Hydrogen near a hard hyperbolic hollow

Let r₁ and r₂ be the distances from z = −1 and z = 1 on the axis. An electron is kept to r₁ − r₂ > 1.6, with ψ = 0 on the boundary and H = −½∇² − 1/r₂, in atomic units. Enclose E, the lowest level with L_z = 0, in the 3D continuum.

Bounds are rounded outwards (lower ones down, upper ones up), as are the least and greatest ratios before they are added. Gaps come from the printed numbers.

Removing the wall gives E ≥ −1/2.

With ξ, η = (r₁ ± r₂)/2 and ψ = f(ξ)g(η), 2r₁r₂(H − ε)ψ/ψ = α(ξ) + β(η), where
  αf = (1 − ξ²)f″ − 2ξf′ − (2εξ² + 2ξ)f,
  βg = (η² − 1)g″ + 2ηg′ + (2εη² − 2η)g.
For positive f and g that vanish at the wall, min α + min β ≥ 0 proves E ≥ ε, and max α + max β ≤ 0 proves E ≤ ε, since (H − ε)ψ/ψ then has one sign (Barta). Write ε = −p²/2. Put t = (ξ − 1)/(ξ + 1) in f and η = 1 − 0.2t in g, with derivatives in t from now on. The form f = e^(−pξ)(ξ + 1)^σ u(t), with σ = 1/p − 1, keeps α bounded. When a quotient's numerator and denominator are expanded in t^j(1 − t)^(n − j), it is a weighted mean of the ratios of their coefficients.

At p = 0.255:
  5202αu = −(5202t − 10404t² + 5202t³)u″ − (5202 + 14685.96t − 25194t²)u′ − (22610.71995 + 44402t)u,
  u = 1 + 7t + 5t²,
  α = (−59024.71995 − 409518.75965t − 290329.19975t² − 22090t³)/[5202(1 + 7t + 5t²)],
  with ratios −59024.71995/5202 ≈ −11.347, −586592.9195/52020 ≈ −11.276, −1286440.8789/114444 ≈ −11.241, −780962.67935/67626 ≈ −11.548.
  βg = −(10t − t²)g″ − (10 − 2t)g′ − (2.065025 − 0.42601t + 0.002601t²)g, and a finite β needs g″(1) = −(8/9)g′(1),
  g = (1 − t)(27 − 10t + t²) = 27 − 37t + 11t² − t³,
  β = (314.244325 − 111.84748t + 5.604648t² + 0.45202t³ − 0.002601t⁴)/(27 − 10t + t²),
  with ratios 314.244325/27 ≈ 11.639, 1145.12982/98 ≈ 11.685, 1555.528158/133 ≈ 11.696, 933.096176/80 ≈ 11.664, 208.450912/18 ≈ 11.581.
Since −11.55 + 11.58 > 0, E ≥ −0.03252.

At p = 0.251:
  63001αu = −(63001t − 126002t² + 63001t³)u″ − (63001 + 186742.996t − 312997t²)u′ − (278405.371999 + 561001t)u,
  u = 1 + 8t + 7t²,
  α = (−782413.371999 − 6046215.943992t − 4783243.547993t² − 427063t³)/[63001(1 + 8t + 7t²)],
  with ratios −782413.371999/63001 ≈ −12.419, −8393456.059989/693011 ≈ −12.112, −19222915.551974/1638026 ≈ −11.735, −12038935.863984/1008016 ≈ −11.943.
  βg = −(10t − t²)g″ − (10 − 2t)g′ − (2.063001 − 0.4252004t + 0.00252004t²)g,
  g = (1 − t)(27 − 10t + t²) = 27 − 37t + 11t² − t³,
  β = (314.298973 − 111.8895792t + 5.61695392t² + 0.4504008t³ − 0.00252004t⁴)/(27 − 10t + t²),
  with ratios 314.298973/27 ≈ 11.641, 1145.3063128/98 ≈ 11.687, 1555.74205432/133 ≈ 11.697, 933.21146304/80 ≈ 11.665, 208.47422848/18 ≈ 11.582.
Since −11.73 + 11.70 < 0, E ≤ −0.03150.

Polynomials fitted to flatten α and β do better, and are checked exactly. Numerical solutions guide the fits and each ε. The ranges are taken at ε ≈ E, and gaps are relative to the free level's binding 1/2.
degree | range of α | range of β | lower | upper | relative gap | seconds
2 | 0.074 | 3.6 | −0.0341 | −0.0253 | 0.018 | 0.1
3 | 5.8e-6 | 0.062 | −0.03214 | −0.03198 | 3.2e-4 | 0.1
4 | 8.4e-8 | 7.0e-4 | −0.0320570 | −0.0320552 | 3.6e-6 | 0.1
6 | 2.3e-10 | 2.4e-8 | −0.032055973693 | −0.032055973631 | 1.2e-10 | 0.1
α and β approach the separation constants −11.66 and 11.66 (uncertified).

Scaling the wall and both foci together:
nucleus's z | lower | upper
0.7 | −0.03069 | −0.03068
0.9 | −0.03158 | −0.03157
1 | −0.03206 | −0.03205
1.4 | −0.03418 | −0.03417